A band-filling lower bound for the Kondo lattice model on the dimerized chain at n = 2/3

Spin-½ electrons move on an infinite one-dimensional lattice with sites A and B in each cell. Each site i also has a localized spin ½, labelled i′. Each cell's bonds, with the far end's cell offset in brackets, are of two types:
  α (strong): A–B, with t = 1
  β (weak): B–A(1), with t = 0.3
Each site has two bonds.

  H = −Σ_bonds t T_ij + Σ_sites J_K S_i·S_i′,

with T_ij = Σ_σ (c†_iσ c_jσ + h.c.), n_i = n_i↑ + n_i↓ and S_i the spin at i. Here J_K = 6. There are n = 2/3 electrons per site, or 4/3 per cell, and e is the ground-state energy per site. How well does Pauli's principle for composite fermions bound e?

Bounds are rounded outwards (lower ones down, upper ones up), and a tiny safety margin can shift even round values. Gaps and percentages come from the printed numbers.

All sites are equivalent, so a ground state averaged over lattice symmetries and spin rotations has ⟨n_iσ⟩ = 1/3. Let F_i = (S_i′·σ)c_i, with σ the Pauli matrices, and y = S_i·S_i′. Summed over spin, c†F = 2y and F†F = (3/4)n_i − 2y. The mean anticommutators are 1 for c and 3/4 − 2⟨y⟩ for F, with no cross term, and ⟨y⟩ ≥ −1/2 makes the latter at most 7/4. For any μ and λ, H − (μ − 3λ/4)N is a quadratic form in (c, F), and each level ε of the hopping matrix gives it the block [[ε − μ, 1.5 + λ/2], [1.5 + λ/2, λ]]. Since 0 ≤ A†A ≤ {A, A†} for any sum A of these operators, the matching block of occupations lies between 0 and diag(1, 7/4). Its least energy f is the sum of the negative eigenvalues of that diagonal matrix times the form's block. They solve E² − τE + D = 0, with τ the product's trace and D its determinant. With both spins,
  e ≥ (2/3)μ − 0.5λ + 2 avg f(ε),
where avg is the mean over the levels.

At wave number k the levels solve ε² − 1.09 − 0.6 cos k = 0. Let w sum the products of t over the walks of j steps from A to each site. By j:
    1: 1 on B; 0.3 on B(−1). Σw² = 1.09.
    2: 1.09 on A; 0.3 on A(−1), A(1). Σw² = 1.3681.
    3: 1.18 on B; 0.627 on B(−1); 0.3 on B(1); 0.09 on B(−2). Σw² = 1.883629.
    4: 1.3681 on A; 0.654 on A(−1), A(1); 0.09 on A(−2), A(2). Σw² ≈ 2.7433.
    5: 1.5643 on B; 1.06443 on B(−1); 0.681 on B(1); 0.2862 on B(−2); 0.09 on B(2); 0.027 on B(−3). Σw² ≈ 4.1345.
The moment M_j = avg ε^j is (−1)^j w at the start, and M_2j = Σw². So M_2 = 1.09, M_4 = 1.3681, M_6 = 1.883629 and M_8 ≈ 2.7433, and odd ones vanish. Numbers marked ≈ are rounded from exact fractions, which the later steps use.

A site's |t| add up to 1.3, so x = ε/1.3 lies in [−1, 1], and any polynomial p(x) ≤ f there gives a bound. It suffices that p ≤ 0, p ≤ τ and p² − τp + D ≥ 0, which exact root isolation confirms. The mean of x^j is M_j/1.3^j, shown rounded where it is long.
  μ = −2.8, λ = 1: τ = ε + 4.55, D = 1.75ε − 2.1, p = −0.087x² + 0.512x − 0.426, and −71/30 + 2(−0.426 − 0.087 × 109/169) gives e ≥ −3.3309.
  μ = −2.9, λ = 1: τ = ε + 4.65, D = 1.75ε − 1.925, p = −0.09x⁴ − 0.047x³ + 0.004x² + 0.535x − 0.404, and −73/30 + 2(−0.404 + 0.004 × 109/169 − 0.09 × 0.47901) gives e ≥ −3.3224.
  μ = −2.9, λ = 1: τ = ε + 4.65, D = 1.75ε − 1.925, p = −0.052x⁶ − 0.093x⁵ + 0.005x⁴ + 0.083x³ − 0.05x² + 0.495x − 0.391, and −73/30 + 2(−0.391 − 0.05 × 109/169 + 0.005 × 0.47901 − 0.052 × 0.39024) gives e ≥ −3.3157.
For the last, with each entry rounded from its exact value:
ε | τ | D | roots | f | p
−1.3 | 3.350 | −4.200 | −0.972, 4.322 | −0.972 | −0.973
−0.975 | 3.675 | −3.631 | −0.810, 4.485 | −0.810 | −0.811
−0.65 | 4.000 | −3.063 | −0.658, 4.658 | −0.658 | −0.659
−0.325 | 4.325 | −2.494 | −0.515, 4.840 | −0.515 | −0.519
0 | 4.650 | −1.925 | −0.383, 5.033 | −0.383 | −0.391
0.325 | 4.975 | −1.356 | −0.259, 5.234 | −0.259 | −0.269
0.65 | 5.300 | −0.788 | −0.145, 5.445 | −0.145 | −0.149
0.975 | 5.625 | −0.219 | −0.039, 5.664 | −0.039 | −0.043
1.3 | 5.950 | 0.350 | 0.059, 5.891 | 0 | −0.003

Upper bounds come from trial states. Uncorrelated sites, filled at random so as to minimize just the on-site terms, have energy −3. A Fermi sea among frozen local spins in a tripled cell (a net spin of 0.04 per site, densities that differ by up to 0.49 on equivalent sites) gives e ≤ −1.45135. Matrix-product states of bond dimension 16, 40 and 100 give e ≤ −3.24735, −3.24769 and −3.24772, the last with Sᶻ = 1/3 per cell. A gap is the distance from a lower bound to −3.24772, relative to the energy −3 + 3.24772 = 0.24772 gained over the uncorrelated sites.

Higher degrees use longer walks:
highest degree allowed | μ | λ | lower bound | gap | seconds
2 | −2.8 | 1 | −3.33090 | 34% | 0.2
4 | −2.9 | 1 | −3.32240 | 30% | 0.1
6 | −2.9 | 1 | −3.31563 | 27% | 0.2
8 | −2.89 | 1.04 | −3.31251 | 26% | 0.2
12 | −2.88 | 1.04 | −3.31110 | 26% | 0.3
16 | −2.87 | 1.03 | −3.31054 | 25% | 0.5
24 | −2.88 | 1.03 | −3.31015 | 25% | 1

Bounding the two parts of H separately gives −0.76753 for the free band (at degree 24) and −3 for the on-site term, or −3.76753 together, a gap of 210%. The table's last row closes 88% of that. With λ = 0, which leaves out the identity for F†F, degree 24 gives −3.85419 in place of −3.31015.

Anderson's bound instead spreads one cell of H − μN over equivalent terms of an operator h on the sites A0 B0 A1 B1, numbered from 1, and takes its lowest level over all particle numbers. Sites are named by position, so B1 is site B of cell 1. The best weights, at μ = −4.1, round to
  h = −(T_12 + T_34)/2 − 0.3 T_23 + 5.5(S_1·S_1′ + S_4·S_4′)/2 + 6.5(S_2·S_2′ + S_3·S_3′)/2 + 3.8(n_1 + n_4)/2 + 4.4(n_2 + n_3)/2.
With 0, 1, 2, … electrons the lowest levels are about 0.00, −0.62, −1.046, −1.047, −0.93, 2.94, 6.84, 11.47, 16.40. The proved minimum gives e ≥ [−1.04743 − 4.1 × 4/3]/2 ≥ −3.25705. A separate certificate, not shown, has less rounded coefficients, and its own minimum over all particle numbers gives −3.25688.
Below, J_K varies, and new upper bounds are from mean-field states or uncorrelated sites.
J_K | separate parts | degree 24 | cluster | upper bound
1.5 | −1.51753 | −1.21871 | −1.13984 | −0.85757
3 | −2.26753 | −1.86966 | −1.80600 | −1.50000
6 | −3.76753 | −3.31015 | −3.25688 | −3.24772
12 | −6.76753 | −6.28118 | −6.22867 | −6.00000
24 | −12.76753 | −12.26743 | −12.21334 | −12.00000
The cluster beats the degree-24 bound in every row.

Result: −3.25688 ≤ e ≤ −3.24772, a gap of 3.7%. The lower bound comes from the separate certificate for the cluster.